Proving the ground-state spin of a dimer of edge-sharing t₂g ions with five electrons as the crystal field varies

The cluster has six orbitals and five electrons, with model parameters in eV:
- ion A: orbitals xz, yz and xy at ε = 0, with xy raised by 1; U = 2.5, J = 0.5
- ion B: orbitals xz, yz and xy at ε = −0.5, with xy raised by 1; U = 2.5, J = 0.5
Each atom has Σ εᵢnᵢ + U Σ nᵢ↑nᵢ↓, plus Kanamori's (U − 5J/2)nᵢnⱼ − 2J Sᵢ·Sⱼ + J(c†ᵢ↑c†ᵢ↓cⱼ↓cⱼ↑ + h.c.) for each pair of its orbitals. The hopping −t Σσ (c†ᵢσ cⱼσ + h.c.) has t = 0.4 for A(xy)–B(xy); t = −0.2 for A(xz)–B(yz) and A(yz)–B(xz).

Let H(λ) be this Hamiltonian with λ eV added to the levels of A(xy) and B(xy). E(S) is the finite model's lowest energy with five electrons and total spin S. Which spin is lowest at each point of 0.5 ≤ λ ≤ 2?

Lower bounds are rounded down, intervals where the spin is proved are rounded inwards, and those that contain a crossing outwards. Percentages come from the printed intervals.

Values on a grid prove nothing in between, but each E is a minimum of functions linear in λ, and so is concave. It therefore lies above the chord through any two lower bounds, between their points, and below the straight line ⟨H(λ)⟩ of any one trial state, whose slope is that state's occupation of the raised orbitals. The lower bounds below come from verified Cholesky factorizations (the numbers of multiplets are 210 for S = 1/2 and six for S = 5/2; 0.2 s in all), and the lines from the lowest state at each point, rounded upwards.

λ | E(1/2) ≥ | line above E(1/2) | E(5/2) ≥ | line above E(5/2) | other spins ≥
0.5 | 3.8257 | 3.3256 + 1.0003λ | 3.7783 | 3.2784 + 1.0001λ | 3.7963
1 | 4.3258 | 3.3257 + 1.0003λ | 4.2783 | 3.2784 + 1.0001λ | 4.2964
1.065 | 4.3487 | 4.3174 + 0.0296λ | 4.3433 | 3.2784 + 1.0001λ | 4.3614
1.1 | 4.3497 | 4.3185 + 0.0286λ | 4.3783 | 3.2784 + 1.0001λ | 4.3714
1.2 | 4.3525 | 4.3215 + 0.0259λ | 4.4783 | 3.2784 + 1.0001λ | 4.3741
1.5 | 4.3593 | 4.3295 + 0.02λ | 4.7783 | 3.2784 + 1.0001λ | 4.3807
2 | 4.3676 | 4.34 + 0.0139λ | 5.2783 | 3.2784 + 1.0001λ | 4.3888

The lines above E(1/2) from λ = 1.5 and 2 meet at λ ≈ 1.721, at a height of 4.3639. The nearest rival chord, under the other spins, is at 4.3843 there and clears both ends too, so S = 1/2 on that whole interval. Between λ = 1.065 and 1.1, the chord under E(1/2) minus the line 3.2784 + 1.0001λ above E(5/2) goes from 0.0051935 to −0.02881, which gives S = 5/2 from 1.065 up to 1.0703. Between λ = 1.1 and 1.065, the chord under E(5/2) minus the line 4.3185 + 0.0286λ above E(1/2) goes from 0.02834 to −0.005659, which gives S = 1/2 from 1.1 down to 1.071. The points were chosen one at a time, each near the middle of a long stretch that was still open. Using every interval's chords and the lines from its two ends, they decide this much:

point added | proved | share of the range left open
0.5 and 2 | S = 5/2 on (0.5, 0.52); S = 1/2 on (1.95, 2) | 95%
1 | S = 5/2 on (0.5, 1.01); S = 1/2 on (1.74, 2) | 49%
1.5 | S = 5/2 on (0.5, 1.02); S = 1/2 on (1.36, 2) | 23%
1.2 | S = 5/2 on (0.5, 1.02); S = 1/2 on (1.15, 2) | 8.7%
1.1 | S = 5/2 on (0.5, 1.062); S = 1/2 on (1.071, 2) | 0.60%
1.065 | S = 5/2 on (0.5, 1.0703); S = 1/2 on (1.0708, 2) | 0.033%

The sextet and the doublet cross somewhere in 1.0703 ≤ λ ≤ 1.0708. At λ = 1.065 their lines' slopes are 1.0001 and 0.0296, so raising λ favours the doublet.